The order of the low levels of Li₂H⁵⁺ (isosceles triangle with apex angle 90°, R = 1 bohr)

Two electrons move in the continuum around fixed nuclei: Li(1) and H are each a distance R from Li(2), at an angle of 90°, where R = 1. In atomic units Ĥ = h₁ + h₂ + 1/r₁₂, with h = −∇²/2 − 3/r_Li(1) − 3/r_Li(2) − 1/r_H. Energies omit the nuclear repulsion, 3/1 + 9/1 + 3/1.4142 ≈ 14.121. The point group is Cs, with Li(1) at (0.59, 0, 0), Li(2) at (−0.38, −0.24, 0) and H at (−0.62, 0.73, 0). Levels are numbered 1¹A′, 2¹A′, … in each sector. How much of their order can be proved?

Bounds are rounded outwards (lower ones down, upper ones up). Gaps come from the printed numbers.

The states of h below −1.23 are counted by the eigenvalues above 1 of its Birman–Schwinger kernel. Expanding that in 1950 Sturmians, with a bound on the rest, shows that eigenvalue number 30 is at most 0.962, so there are only 29: 19×a′ + 10×a″. Gaussian orbitals |i⟩ approximate those, and 6×a′ + 3×a″ more allow for correlation. Bounds on their residuals prove h ≥ Σ eᵢ|i⟩⟨i| − 1.23(1 − P), where P projects on all 38. These are the main ones used below, with their radius about the centre of charge, their mean inverse distance from each kind of centre (which shows where they sit) and their e:

orbital | √⟨r²⟩ | ⟨1/r_Li(1)⟩ | ⟨1/r_Li(2)⟩ | ⟨1/r_H⟩ | e
1a′ | 0.652 | 1.91 | 2.24 | 0.92 | −9.097
2a′ | 0.794 | 2.31 | 1.98 | 0.84 | −7.157
3a′ | 1.11 | 0.91 | 1.11 | 1.44 | −4.643
1a″ | 1.15 | 0.99 | 1.04 | 0.77 | −4.218
4a′ | 1.6 | 0.79 | 0.93 | 0.70 | −3.538

Without repulsion a configuration has its bare energy, the sum of its e. A state with an electron outside P is only known to lie above −9.097 − 1.23 = −10.327, a ceiling on every bound from these orbitals. Bazley's projection restores part of the repulsion: by Cauchy–Schwarz, 1/r₁₂ is at least the operator that is (Q r₁₂ Q)⁻¹ on a set Q of configurations and 0 elsewhere, so that replacement lowers every level. Here Q holds all 1444 products, and the true Ĥ in the same space gives upper bounds (16 s). Each gap is relative to the level's distance below the one-electron ion at −9.092.

level | leading configuration (uncertified) | its bare energy | lower | upper | gap
1¹A′ | (1a′)² 97% | −9.097 − 9.097 = −18.194 | −16.780 | −16.694 | 1.1%
1³A′ | 1a′ 2a′ over 99% | −9.097 − 7.157 = −16.254 | −15.309 | −15.284 | 0.40%
2¹A′ | 1a′ 2a′ 97% | −9.097 − 7.157 = −16.254 | −14.561 | −14.387 | 3.3%
3¹A′ | (2a′)² 86% | −7.157 − 7.157 = −14.314 | −12.999 | −12.878 | 3.2%
2³A′ | 1a′ 3a′ 99% | −9.097 − 4.643 = −13.740 | −12.887 | −12.865 | 0.58%
4¹A′ | 1a′ 3a′ 88% | −9.097 − 4.643 = −13.740 | −12.734 | −12.670 | 1.8%
1³A″ | 1a′ 1a″ 98% | −9.097 − 4.218 = −13.315 | −12.455 | −12.433 | 0.66%
1¹A″ | 1a′ 1a″ 97% | −9.097 − 4.218 = −13.315 | −12.325 | −12.274 | 1.6%
3³A′ | 1a′ 4a′ 98% | −9.097 − 3.538 = −12.635 | −11.935 | −11.916 | 0.67%
5¹A′ | 1a′ 4a′ 95% | −9.097 − 3.538 = −12.635 | −11.847 | −11.797 | 1.8%

The same calculation puts every other level at −11.428 or above, so exactly 6·1 + 4·3 = 18 states lie lower, counting each level's spin and spatial degeneracy. The proved order is 1¹A′ < 1³A′ < 2¹A′ < {3¹A′, 2³A′} < 4¹A′ < 1³A″ < 1¹A″ < 3³A′ < 5¹A′, with overlapping enclosures in braces.

Separate Temple–Lehmann bounds with correlated Gaussians narrow 1¹A′ to [−16.700261, −16.700145], 1³A′ to [−15.2854930, −15.2854217] and 1³A″ to [−12.436997, −12.436006].

Where one configuration makes up at least half of both a triplet and a singlet of the same symmetry, the best of these enclosures test Hund's rule. The means are those of the pure configuration in each spin:

configuration | levels | ⟨r₁₂⟩ | ⟨1/r₁₂⟩ | singlet − triplet | lower level
1a′ 2a′ | 1³A′, 2¹A′ | 1.15, 0.687 | 0.975, 1.98 | [0.7244217, 0.8984930] | triplet
1a′ 3a′ | 2³A′, 4¹A′ | 1.29, 1.15 | 0.896, 1.12 | [0.131, 0.217] | triplet
1a′ 1a″ | 1³A″, 1¹A″ | 1.29, 1.15 | 0.907, 1.12 | [0.111006, 0.162997] | triplet
1a′ 4a′ | 3³A′, 5¹A′ | 1.58, 1.53 | 0.741, 0.894 | [0.069, 0.138] | triplet